Local energies of the spin-(3/2, ½) XXZ bond-alternating chain with single-ion anisotropy and a staggered field along z

Each cell n ∈ ℤ has spins aₙ and bₙ of lengths 3/2 and ½ (ħ = 1), and

H = Σₙ [aˣₙbˣₙ + aʸₙbʸₙ − 0.5 aᶻₙbᶻₙ − 2 (bˣₙaˣₙ₊₁ + bʸₙaʸₙ₊₁) + bᶻₙaᶻₙ₊₁ + 0.25 (aᶻₙ)² + 0.1 aᶻₙ − 0.1 bᶻₙ].

Bound the ground-state energy per cell, e, by Barta's inequality with Jastrow functions.

Bounds are rounded outwards (lower ones down, upper ones and ⟨H⟩ up). Gaps come from the printed bounds.

Turning a₁, b₂, a₃, b₄, … by π about z leaves no positive off-diagonal element. The ground state is then nonnegative, so for any ψ > 0, e is an average of the local energy Hψ/ψ per cell over configurations, and at least its minimum. For spins of length s and z component m, put ψ = φ Π √binomial(2s, s + m). A step from m to m ± 1 then contributes s ∓ m in place of a square root. A pattern lists the sites in the order a₁, b₁, a₂, … and repeats. Single and double arrows are m = ±½ and ±3/2.

For φ = 1 the local energy is 1.0375 on ⇑↑, −4.1125 on ⇑↓, −1.3125 on ↑↑, −2.9625 on ↑↓, −4.5125 on ⇓↑ and −3.8375 on ↓↑⇓↑, and a search of all patterns finds nothing lower than −4.5125.

For φ = Πₙ u^((aᶻₙ)²), lowering aᶻₙ and raising bᶻₙ multiplies φ by u^(−2aᶻₙ + 1); lowering bᶻₙ and raising aᶻₙ₊₁, by u^(2aᶻₙ₊₁ + 1) (with the values before the move).

pattern | local energy | at u = 5/4
⇑↑ | 1.0375 | 1.0375
⇑↓ | 0.3875 − 4.5u⁻² | −2.4925
↑↑ | 0.1875 − 1.5u² | −2.1563
↑↓ | −2.9625 | −2.9625
↓↑ | −3.1625 | −3.1625
⇓↑ | −0.0125 − 4.5u⁻² | −2.8925
↑↑↓↓ | −2.3125 − 0.5u² | −3.0938
↓↑⇓↑ | −1.5875 − 2.25u⁻² | −3.0275

Each piece of the local energy depends on at most two consecutive spins, so a configuration is a path through overlapping words, and the lowest is a cycle. The table shows a few, including the lowest from a search of them all, the pattern ↓↑, so e ≥ −3.1625.

A matrix-product state of bond dimension 32 gives e ≤ −2.564. Each row below optimizes one factor for every product of z components of its type, but for the conserved total, whose factor affects only ⟨H⟩ and is tuned for that. Distances count places in the order above. The factors printed above were simplified, so a row of the same type can do better. A gap is the distance to −2.564 as a fraction of that bound's depth below the infinite-temperature energy of 0.3125.

products | factors | e ≥ | gap | some lowest patterns | ⟨H⟩ in ψ | time without ⟨H⟩
one site, degree ≤ 2 | 2 | −3.065 | 17% | ↑↓, ↓↑, ⇓↑ | −1.908 | 0.01 s
pairs, distance ≤ 1 | 4 | −2.737 | 6.0% | ↑↓, ⇑↓⇓↑, ↑↑↓↓ | −2.409 | 0.02 s
pairs, distance ≤ 2 | 6 | −2.719 | 5.4% | ↑↓, ↓↑, ⇑↑⇓↓ | −2.430 | 0.04 s
pairs, distance ≤ 3 | 8 | −2.678 | 4.0% | ↑↓, ⇑↓⇓↑, ⇑↓⇓↑⇓↑ | −2.490 | 0.2 s
pairs, distance ≤ 4 | 10 | −2.677 | 3.9% | ↑↓, ↓↑, ↑↑↓↓ | not computed | 2 s
degree ≤ 4, distance ≤ 1 | 9 | −2.717 | 5.3% | ↑↓, ↓↑, ⇑↑⇓↓ | −2.420 | 0.08 s
degree ≤ 4, distance ≤ 2 | 21 | −2.672 | 3.8% | ↑↓, ↓↑, ⇑↑⇓↓ | −2.447 | 2 s

So local energies and that state give −2.672 ≤ e ≤ −2.564. The lower bound comes from the optimized factors of the row “degree ≤ 4, distance ≤ 2”, by a separate certificate that is not printed. For comparison, locally translation-invariant density matrices on six spins give e ≥ −2.608 (0.6 s), a gap of 0.044, which is 2.5 times narrower than the 0.108 of local energies. Altogether, with those density matrices, −2.608 ≤ e ≤ −2.564.